Diffusion coefficient of an exclusion process with neighbour-dependent hopping

Each site of an infinite chain is empty (0) or holds a particle (1). Strings of adjacent sites change at these rates:
0100 ⇌ 0010: 10 both ways
0101 ⇌ 0011: 1 both ways
1100 ⇌ 1010: 4 both ways
In equilibrium the sites are independent, and 0, 1 have probabilities 1/4, 3/4. Particles are conserved, so there is no gap: if nothing else is conserved, hydrodynamics predicts that a wave of small wave number k relaxes at the rate Dk². Bound the Green–Kubo coefficient D.

Bounds are rounded outwards (lower ones down, upper ones up). Percentages come from the printed bounds, and the one after “at least” is rounded down.

The density is 3/4, and the particle number's variance per site is χ = 3/16. By the Varadhan–Spohn formula, Dχ is the infimum of ΣPc(d + δG)². The sum is over the forward moves, of probability P, rate c and particle displacement d, and δG is the change in any weighted count G of local patterns. G = 0 gives Dχ ≤ (3/256)(10) + (9/256) + (9/256)(4) = 75/256, so D ≤ 25/16.

Upper bounds. Let N count a pattern, with * for any site. Scaling one count optimally removes b²/A, where b = ΣPc·d·δG and A = ΣPc·δG². For G = N(11), the flux Pc splits by (d, δG) as (1, −1): 9/64, (1, 0): 15/128, (1, 1): 9/256. The best distinct gains from a pattern of up to 4 sites that contains no 0, alone or less its mirror image:
G | b | A | D ≤
N(11) | −27/256 | 45/256 | 1.225
N(1*1) | 27/256 | 585/2048 | 1.355
N(111) | −81/1024 | 135/1024 | 1.310
N(11*1) | −135/4096 | 891/8192 | 1.510
N(1111) | −243/4096 | 405/4096 | 1.373
N(1*11) − N(11*1) | 135/2048 | 0.2843 | 1.481
Together, N(11) and N(1*11) − N(11*1) have A = [[5760,1296], [1296,9315]]/32768 and b = (−27/256, 135/2048). The weights −A⁻¹b = (375/557, −0.326) remove b·A⁻¹b, and give D ≤ 1.070.

Lower bounds. Take other reversible rates a, of either sign, on the same moves, such that forward minus backward rates in a window equal h(window less its last site) − h(window less its first). Then ΣPa·δG = 0 for every G, and Cauchy–Schwarz gives Dχ ≥ (ΣPad)²/Σ(Pa²/c).
With each rule padded to 4 sites, take a = 2 for 0100→0010, 1 for 0101→0011, 1 for 1100→1010. Then h = 2[*1*] − [*11] + [1*1] − [11*], where brackets test a pattern. So Dχ ≥ (3/32)²/(249/5120), and D ≥ 80/83.
With each rule padded to 6 sites, take a = 7 for 001000→000100, 6 for 001001→000101, 6 for 101000→100100, 5 for 101001→100101, 3 for 001010→000110, 3 for 001011→000111, 2 for 101010→100110, 2 for 101011→100111, 3 for 011000→010100, 2 for 011001→010101, 3 for 111000→110100, 2 for 111001→110101. Then h = 7[**1**] − [**1*1] − 4[**11*] + [**111] + [*1**1] + 3[*1*1*] − [*1*11] − 4[*11**] + [*111*] + [1**1*] − [1*1**] − [11*1*] + [111**]. So Dχ ≥ (57/256)²/(273/1024), and D ≥ 361/364.

Optimizing over all patterns, or all such rates, within a window:
sites | independent choices of a | D ≥ | D ≤ | seconds
2 | – | – | 1.225 | <0.01
3 | – | – | 1.225 | <0.01
4 | 1 | 0.9638 | 1.064 | <0.01
5 | – | – | 1.049 | 0.01
6 | 2 | 0.9922 | 1.0396 | 0.03
7 | – | – | 1.0375 | 0.2
8 | 5 | 1.0280 | 1.0367 | 0.7
10 | 14 | 1.0326 | – | 1

So 1.0326 ≤ D ≤ 1.0367, a width of 0.40% of the upper bound. The uncorrelated estimate G = 0 is too high by at least 50%. With the same rates at other densities (a on 8 sites, G on 7):
density | bound from G = 0 | D ≥ | D ≤
1/4 | 6.563 | 5.783 | 5.913
1/2 | 3.750 | 2.784 | 2.862
9/10 | 0.5500 | 0.3512 | 0.3517
27/28 | 0.1850 | 0.1180 | 0.1181